Building a superpotential for the Gaussian-screened Coulomb potential, one function at a time

In the continuum in three dimensions, H = −½∇² + V(r) in atomic units, with V(r) = −e^(−0.001r²)/r. Bound the lowest level E with ℓ = 3 by factorizing H. Errors are relative to the binding energy.

Bounds are rounded outwards (lower ones down, upper ones up). Errors come from the printed numbers, unless stated otherwise.

For ℓ = 3 and any φ(r), let A = d/dr − 4/r + φ. On reduced radial functions H = ½A†A + L, where L = V + ½(φ′ + 8φ/r − φ²), so E ≥ inf L (Barta), as A†A ≥ 0. If the solution of Au = 0 has a finite norm and energy, it gives the upper bound ⟨L⟩. Maximizing inf L is a convex problem. Of 27 candidate terms, each step adds the one that does best and can be rounded and proved in interval arithmetic, with near ties going to the shorter formula. A few of the others, picked by rank, are compared with it, using unrounded and uncertified optima. The tables give each step's bounds, L at a few radii, and the time to round and prove the lower bound. Errors are measured from the middle of the node count's interval.

1. Alone, 1/(50 + r) leaves an error of 18%. Using e^(−0.02r) instead would make it 1.2 times as large, and using 1/√r instead would make it 2.1 times as large. With φ = 18/(50 + r), L = −e^(−0.001r²)/r + 72/(r(50 + r)) − 171/(50 + r)² ≥ −0.0202, tightest at r ≈ 13. Here u = r⁴ (50 + r)⁻¹⁸.
2. Adding r e^(−0.0004r²) removes 97% of the error. That gain would be 97% as large with r e^(−0.02r), 65% with 1/(20 + r) and under 1% with 1/r. With φ = 13.3/(50 + r) + 0.00585r e^(−0.0004r²), L = 0.026325e^(−0.0004r²) − 0.00000234r²e^(−0.0004r²) − 0.00001711125r²e^(−0.0008r²) − e^(−0.001r²)/r + 53.2/(r(50 + r)) − 0.077805r e^(−0.0004r²)/(50 + r) − 95.095/(50 + r)² ≥ −0.01727, tightest at r ≈ 12 and 26. Here u = r⁴ (50 + r)^(−13.3) exp(7.3125e^(−0.0004r²)).
3. Adding e^(−0.05r) removes 89% of the error. That gain would be 95% as large with r/√(400 + r²), 71% with r e^(−0.0025r²) and under 1% with 1/r. With φ = 20.9/(50 + r) + 0.00306r e^(−0.0004r²) − 0.16776e^(−0.05r), φ′ = −20.9/(50 + r)² + 0.000002448(1250 − r²)e^(−0.0004r²) + 0.008388e^(−0.05r) and L ≥ −0.017182, tightest at r ≈ 9.5 and 19.
4. Adding e^(−0.1r) removes 84% of the error. That gain would be 92% as large with r/(2500 + r²). With φ = 28.9/(50 + r) + 0.000517r e^(−0.0004r²) − 0.37921e^(−0.05r) + 0.05276e^(−0.1r), φ′ = −28.9/(50 + r)² + 0.0000004136(1250 − r²)e^(−0.0004r²) + 0.0189605e^(−0.05r) − 0.005276e^(−0.1r) and L ≥ −0.0171727, tightest at r ≈ 9.5, 18 and 32.
5. Adding r/(400 + r²) removes 88% of the error. That gain would be 95% as large with r/√(400 + r²). With φ = 28.73/(50 + r) + 0.000644r e^(−0.0004r²) − 0.36243e^(−0.05r) + 0.037879e^(−0.1r) − 0.15613r/(400 + r²), φ′ = −28.73/(50 + r)² + 0.0000005152(1250 − r²)e^(−0.0004r²) + 0.0181215e^(−0.05r) − 0.0037879e^(−0.1r) + 0.15613(20 + r)(r − 20)/(400 + r²)² and L ≥ −0.01717119, tightest at r ≈ 9.6, 16 and 26.

A validated node count gives −0.0171709794 < E < −0.0171709793.
step | lower | error | upper | error | L(6) | L(11) | L(15) | L(21) | L(30) | time
1 | −0.0202 | 18% | −0.01659 | 3.4% | −0.0010 | −0.0192 | −0.0199 | −0.0163 | −0.0103 | 10 ms
2 | −0.01727 | 0.58% | −0.01716998 | 0.0058% | −0.01571 | −0.017256 | −0.017225 | −0.017213 | −0.017199 | 30 ms
3 | −0.017182 | 0.064% | −0.01717082 | 0.00093% | −0.017166 | −0.017180 | −0.017179 | −0.017178 | −0.017001 | 50 ms
4 | −0.0171727 | 0.010% | −0.01717097846 | 5.2×10⁻⁶% | −0.0171394 | −0.0171720 | −0.0171721 | −0.0171719 | −0.0171722 | 90 ms
5 | −0.01717119 | 0.0012% | −0.01717097859 | 4.4×10⁻⁶% | −0.01717100 | −0.01717117 | −0.01717118 | −0.01717103 | −0.01716956 | 0.1 s

Refitting without one term multiplies the final unrounded error by 170 (1/(50 + r)), 53 (r e^(−0.0004r²)), 86 (e^(−0.05r)), 42 (e^(−0.1r)) and 8.5 (r/(400 + r²)). At step 4 the dual optimum (uncertified), the lowest-energy distribution that these terms can't rule out, puts probabilities 0.32, 0.65 and 0.03 at r ≈ 9.38, 18.1 and 31.5. Its ⟨r⟩ ≈ 15.7 and ⟨V⟩ ≈ −0.0575 compare with the true 15.8 and −0.0574.